Bound states of a network with twelve attractive vertices and two leads

The wires are AB, AC, AD, CM, DE, DF, IJ, KL of length 1; EH, FG, HI, IK, JM, LM of length 2. Half-infinite leads start at G and J. A continuous ψ has the energy ∫ψ′² + Σαψ(vertex)², with α = −2 at A, B, C, D, E, F, G, H, I, J, K and L; α = 0 at M. Count the levels λ = −κ² below the continuum, and bound them.

Bounds on λ and κ are rounded outwards (lower ones down, upper ones up), and for the supersolution κ coth κℓ is rounded down and κ/sinh κℓ up. Percentages and factors come from the printed bounds, and are rounded up.

For given vertex values, named after the vertices, the least energy is approached with ψ linear on the wires and nearly constant on the leads:

A² − B² + D² − E²/2 − F²/2 − 3G²/2 − H² − J²/2 − K²/2 − L²/2 + 2M² − 2AB − 2AC − 2AD − 2CM − 2DE − 2DF − EH − FG − HI − 2IJ − IK − JM − 2KL − LM
= −(B + A)² − (3/2)(G + F/3)² − (1/3)(F + 3D)² + 2(A − C/2 − D/2)² − (1/2)(C + D + 2M)² + 4(D − E/4 + M/4)² − (3/4)(E + 2H/3 − M/3)² − (2/3)(H + 3I/4 + M/4)² − (1/2)(J + 2I + M)² + (19/8)(I − 4K/19 + 9M/19)² − (23/38)(K + 38L/23 − 9M/23)² + (53/46)(L − 41M/53)² + (172/53)M².

With eight negative squares, there are exactly eight negative levels.

Cutting every wire at its midpoint lowers all levels, and forcing ψ = 0 at a vertex's neighbours raises the lowest. Either way, each attractive vertex is left at the centre of a star, whose κ solves one equation.

vertex | cut star | pinned star
A, D | κ[3 tanh(κ/2)] = 2, κ ≤ 1.223 | unbound: Σ1/ℓ = 3 ≥ 2
B | κ[tanh(κ/2)] = 2, κ ≤ 2.4 | κ[coth(κ)] = 2, κ ≥ 1.91
C | κ[2 tanh(κ/2)] = 2, κ ≤ 1.544 | unbound: Σ1/ℓ = 2 ≥ 2
E, F, K, L | κ[tanh(κ/2) + tanh(κ)] = 2, κ ≤ 1.362 | κ[coth(κ) + coth(2κ)] = 2, κ ≥ 0.742
G | κ[1 + tanh(κ)] = 2, κ ≤ 1.109 | κ[1 + coth(2κ)] = 2, κ ≥ 0.98
H | κ[2 tanh(κ)] = 2, κ ≤ 1.2 | κ[2 coth(2κ)] = 2, κ ≥ 0.957
I | κ[tanh(κ/2) + 2 tanh(κ)] = 2, κ ≤ 1.005 | unbound: Σ1/ℓ = 2 ≥ 2
J | κ[1 + tanh(κ/2) + tanh(κ)] = 2, κ ≤ 0.926 | κ[1 + coth(κ) + coth(2κ)] = 2, κ ≥ 0.368

So −5.76 ≤ λ₁ ≤ −3.64.

For given vertex values, the least energy plus κ²∫ψ² is a quadratic form. Its matrix Q has the diagonal α + κ×(leads) + Σκ coth κℓ and the off-diagonals −κ/sinh κℓ. At κ = 2.01, (κ coth κℓ, κ/sinh κℓ) is (2.083, 0.549) for ℓ = 1; (2.011, 0.073) for ℓ = 2. Rounded down and applied to (3, 20, 2, 1, 1, 1, 1, 1, 1, 1, 1, 1, 1), Q gives

A: 4.249×3 − 0.549×(20 + 2 + 1) = 0.12
B: 0.083×20 − 0.549×3 = 0.013
C: 2.166×2 − 0.549×(3 + 1) = 2.136
D: 4.249×1 − 0.549×(3 + 1 + 1) = 1.504
E: 2.094×1 − 0.549×1 − 0.073×1 = 1.472
F: 2.094×1 − 0.549×1 − 0.073×1 = 1.472
G: 2.021×1 − 0.073×1 = 1.948
H: 2.022×1 − 0.073×(1 + 1) = 1.876
I: 4.105×1 − 0.073×(1 + 1) − 0.549×1 = 3.41
J: 4.104×1 − 0.549×1 − 0.073×1 = 3.482
K: 2.094×1 − 0.073×1 − 0.549×1 = 1.472
L: 2.094×1 − 0.549×1 − 0.073×1 = 1.472
M: 6.105×1 − 0.549×2 − 0.073×(1 + 1) = 4.861

Such a positive vector with no negative row (a supersolution) makes Q positive semidefinite, so λ₁ ≥ −4.0401. In general Q has one negative pivot for each level below −κ². Take the pivots from A to M.

At κ = 2.002 they are 4.23, 0.0047, 0.975, 1.63, 1.89, 1.87, 2.00, 2.00, 4.08, 4.01, 2.08, 1.93, 5.44, and at 2.001 the negative one is D's −0.61, so −4.0081 ≤ λ₁ ≤ −4.0040.
At κ = 1.28 they are 2.48, −0.745, 0.826, 2.29, 0.530, 0.402, 0.477, 0.487, 2.00, 1.77, 0.767, 0.014, 0.119, and at 1.279 the negative ones are B's −0.75 and M's −1.2, so −1.6384 ≤ λ₂ ≤ −1.6358.
At κ = 1.219 they are 2.36, −0.812, 0.726, 2.13, 0.398, 0.184, 0.207, 0.062, 1.19, 1.39, 0.637, −0.289, 1.28, and at 1.218 the negative ones are B's −0.81, L's −0.47 and M's −4.4, so −1.4860 ≤ λ₃ ≤ −1.4835.
At κ = 1.066 they are 2.06, −0.984, 0.484, 1.74, 0.049, −3.18, 0.183, 0.061, 0.469, 0.034, −5.73, 0.570, 2.13, and at 1.065 the negative ones are B's −0.99, F's −3.4, J's −0.37 and L's −0.14, so −1.1364 ≤ λ₄ ≤ −1.1342.
At κ = 0.959 they are 1.87, −1.11, 0.324, 1.41, −0.235, 0.940, −0.128, 0.218, 0.912, 0.435, 0.030, −24.8, 0.022, and at 0.958 the negative ones are B's −1.1, E's −0.24, G's −0.13, L's −66 and M's −0.079, so −0.9197 ≤ λ₅ ≤ −0.9177.
At κ = 0.885 they are 1.75, −1.20, 0.218, 1.11, −0.514, 0.440, −0.396, −0.118, 1.94, 0.671, 0.107, −7.06, 0.020, and at 0.884 the negative ones are B's −1.2, E's −0.52, G's −0.40, H's −0.12, L's −7.3 and M's −0.012, so −0.7833 ≤ λ₆ ≤ −0.7814.
At κ = 0.744 they are 1.53, −1.37, 0.029, −2.51, 0.334, 0.0040, −31.8, −1.15, 0.935, −0.146, 0.687, −1.21, 0.340, and at 0.743 the negative ones are B's −1.4, D's −2.7, G's −82, H's −1.2, J's −0.15, L's −1.3 and M's −0.23, so −0.5536 ≤ λ₇ ≤ −0.5520.
At κ = 0.51 they are 1.26, −1.65, −0.236, 1.55, −0.845, −0.429, −0.411, −0.051, 3.89, 0.022, −0.788, 0.913, 4.09, and at 0.509 the negative ones are B's −1.6, C's −0.24, E's −0.85, F's −0.43, G's −0.41, H's −0.056, K's −6.4 and L's −0.11, so −0.2601 ≤ λ₈ ≤ −0.2590.

Against those upper bounds, κ² of the deepest cut stars overstates the binding energies by at most 44%, 46%, 26%, 64%, a factor of 2.1, a factor of 2.4, a factor of 2.8 and a factor of 5.8, and the supersolution, with κ set just above the numerical ground state's, overstates the first by at most 0.91%.

With R the inverse of the zero-energy form's matrix, changing one α by −1/Rᵥᵥ makes that form singular, and a level passes through zero.

vertex | α | Rᵥᵥ | the count becomes
A | −2 | 53/172 | 9 for α < −278/53 ≈ −5.25
B | −2 | −119/172 | 7 for α ≥ −66/119 ≈ −0.555
C | −2 | −151/172 | 7 for α ≥ −130/151 ≈ −0.861
D | −2 | 25/172 | 9 for α < −222/25 ≈ −8.88
E | −2 | −323/172 | 7 for α ≥ −474/323 ≈ −1.47
F | −2 | −291/172 | 7 for α ≥ −410/291 ≈ −1.41
G | −2 | −147/172 | 7 for α ≥ −122/147 ≈ −0.830
H | −2 | −211/172 | 7 for α ≥ −250/211 ≈ −1.18
I | −2 | 101/172 | 9 for α < −374/101 ≈ −3.70
J | −2 | −27/172 | 7 for α ≥ 118/27 ≈ 4.37
K | −2 | 165/172 | 9 for α < −502/165 ≈ −3.04
L | −2 | 181/172 | 9 for α < −534/181 ≈ −2.95
M | 0 | 53/172 | 9 for α < −172/53 ≈ −3.25